Sharing out the kinetic energy in H₆⁵⁺ as a piece of the square lattice

Nuclei 1–6, each of charge 1, are fixed in the xy plane at (0,0), (0,1), (0,2), (1,1), (2,1) and (3,1), in units of 0.8. An electron in ℝ³, at distances r₁, …, r₆ from them, has H = −½Δ − 1/r₁ − … − 1/r₆ in atomic units. How well do fragments of fewer than 6 nuclei bound its ground energy E from below?

Bounds are rounded outwards (lower ones down, upper ones up). Gaps, and the percentages of them closed, come from the printed bounds.

The point group C₂v makes the sites within {1,3} equivalent. The distances are
site | to 1 | to 2 | to 3 | to 4 | to 5 | to 6
1 | 0 | 0.8 | 1.6 | 1.13 | 1.79 | 2.53
2 | 0.8 | 0 | 0.8 | 0.8 | 1.6 | 2.4
4 | 1.13 | 0.8 | 1.13 | 0 | 0.8 | 1.6
5 | 1.79 | 1.6 | 1.79 | 0.8 | 0 | 0.8
6 | 2.53 | 2.4 | 2.53 | 1.6 | 0.8 | 0

If H is an average of Hamiltonians with charges on fewer sites, E is at least the average of their ground energies, since H's ground state is a trial state for each of these fragments. If each fragment's weight is shared among its images under C₂v, it's enough to match the total charges 2 on {1,3}, 1 on {2}, 1 on {4}, 1 on {5} and 1 on {6}. Single atoms do best with charge 6 each and the weights 1/3, 1/6, 1/6, 1/6 and 1/6, which gives E ≥ −18. For more sites, a search with linear programs picks weights, and charges in steps of 0.5. Beyond pairs it skips some sets of sites, favouring the most spread out. Pairs are certified in spheroidal coordinates, larger fragments by Birman–Schwinger.

With nearest-neighbour pairs:
−½Δ − 4/r₁ − 2/r₂ (sites 0.8 apart) ≥ −10.599, weight 1/2
−½Δ − 4/r₄ − 2/r₅ (sites 0.8 apart) ≥ −10.599, weight 1/4
−½Δ − 2/r₅ − 4/r₆ (sites 0.8 apart) ≥ −10.599, weight 1/4
The charges add up: (1/2)(4) = 2 on {1,3}; (1/2)(2) = 1 on {2}; (1/4)(4) = 1 on {4}; (1/4)(2) + (1/4)(2) = 1 on {5}; (1/4)(4) = 1 on {6}. So E ≥ −(1/2)(10.599) − (1/4)(10.599) − (1/4)(10.599) ≥ −10.599.

With all pairs:
−½Δ − 3/r₁ − 3/r₄ (sites 1.13 apart) ≥ −7.731, weight 1/3
−½Δ − 3/r₁ − 3/r₅ (sites 1.79 apart) ≥ −6.348, weight 1/3
−½Δ − 3/r₂ − 3/r₆ (sites 2.4 apart) ≥ −5.794, weight 1/3
The charges add up: (1/3)(3) + (1/3)(3) = 2 on {1,3}; (1/3)(3) = 1 on {2}; (1/3)(3) = 1 on {4}; (1/3)(3) = 1 on {5}; (1/3)(3) = 1 on {6}. So E ≥ −(1/3)(7.731) − (1/3)(6.348) − (1/3)(5.794) ≥ −6.625.

With triples:
−½Δ − 2.5/r₁ − 2.5/r₃ − 2.5/r₅ (sites 1.6, 1.79, 1.79 apart) ≥ −6.567, weight 2/5
−½Δ − 1.5/r₂ − 1.5/r₄ − 1.5/r₆ (sites 0.8, 2.4, 1.6 apart) ≥ −3.865, weight 2/5
−½Δ − 2/r₂ − 2/r₄ − 2/r₆ ≥ −5.918, weight 1/5
The charges add up: (2/5)(5) = 2 on {1,3}; (2/5)(1.5) + (1/5)(2) = 1 on {2}; (2/5)(1.5) + (1/5)(2) = 1 on {4}; (2/5)(2.5) = 1 on {5}; (2/5)(1.5) + (1/5)(2) = 1 on {6}. So E ≥ −(2/5)(6.567) − (2/5)(3.865) − (1/5)(5.918) ≥ −5.357.

With quadruples:
−½Δ − 0.5/r₁ − 1.5/r₂ − 1/r₄ − 1.5/r₆ (sites 0.8, 1.13, 2.53, 0.8, 2.4, 1.6 apart) ≥ −3.588, weight 1/8
−½Δ − 0.5/r₁ − 1.5/r₂ − 1/r₄ − 2/r₆ ≥ −3.886, weight 1/8
−½Δ − 1/r₁ − 1.5/r₂ − 1.5/r₄ − 2/r₆ ≥ −5.206, weight 1/4
−½Δ − 1/r₁ − 2/r₂ − 2/r₅ − 0.5/r₆ (sites 0.8, 1.79, 2.53, 1.6, 2.4, 0.8 apart) ≥ −4.860, weight 1/8
−½Δ − 2/r₁ − 2/r₃ − 1/r₄ − 2/r₅ (sites 1.6, 1.13, 1.79, 1.13, 1.79, 0.8 apart) ≥ −6.186, weight 3/8
The charges add up: (1/8)(0.5) + (1/8)(0.5) + (1/4)(1) + (1/8)(1) + (3/8)(4) = 2 on {1,3}; (1/8)(1.5) + (1/8)(1.5) + (1/4)(1.5) + (1/8)(2) = 1 on {2}; (1/8)(1) + (1/8)(1) + (1/4)(1.5) + (3/8)(1) = 1 on {4}; (1/8)(2) + (3/8)(2) = 1 on {5}; (1/8)(1.5) + (1/8)(2) + (1/4)(2) + (1/8)(0.5) = 1 on {6}. So E ≥ −(1/8)(3.588) − (1/8)(3.886) − (1/4)(5.206) − (1/8)(4.860) − (3/8)(6.186) ≥ −5.163.

All 6 nuclei together, with 12 Sturmian shells each, give −4.9668 ≤ E ≤ −4.9625 in 1.3 s. Gaps are measured from −4.9625.
fragments | site sets tried | lower | gap/(−E) | previous gap closed | added time
atoms | 5 | −18 | 263% | – | –
nearest-neighbour pairs | 4 | −10.599 | 114% | 57% | 0.2 s
all pairs | 11 | −6.625 | 34% | 71% | 0.3 s
triples | 8 | −5.357 | 7.9% | 76% | 5.6 s
quadruples | 6 | −5.163 | 4.0% | 49% | 22 s

By weight, the chosen pairs are 1.77 apart, against 1.47 over all 15 pairs. Searching again without one pair and its equivalents takes −6.625 to −6.627 for {1,4}, −6.627 for {1,5} and −6.627 for {2,6}. The pair bound lets each fragment choose its own state, with these uncertified moments:
state | ⟨−½Δ⟩ | ⟨1/r⟩ at 1,3 | ⟨1/r⟩ at 2 | ⟨1/r⟩ at 4 | ⟨1/r⟩ at 5 | ⟨1/r⟩ at 6
{1,4}, charges 3, 3 | 4.08 | 1.97 | – | 1.97 | – | –
{1,5}, charges 3, 3 | 4.02 | 1.73 | – | – | 1.73 | –
{2,6}, charges 3, 3 | 4.30 | – | 1.68 | – | – | 1.68
all 6 | 1.6 | 1.01 | 1.42 | 1.55 | 0.985 | 0.576
On average they pay 4.13 of kinetic energy for 10.8 of attraction, where the real state pays 1.6 for 6.6.

The nuclei repel by at least 12.21, so the −10.599 from nearest-neighbour pairs, unlike the atoms' bound, puts this geometry above −0.5, the energy of hydrogen and 5 distant bare nuclei.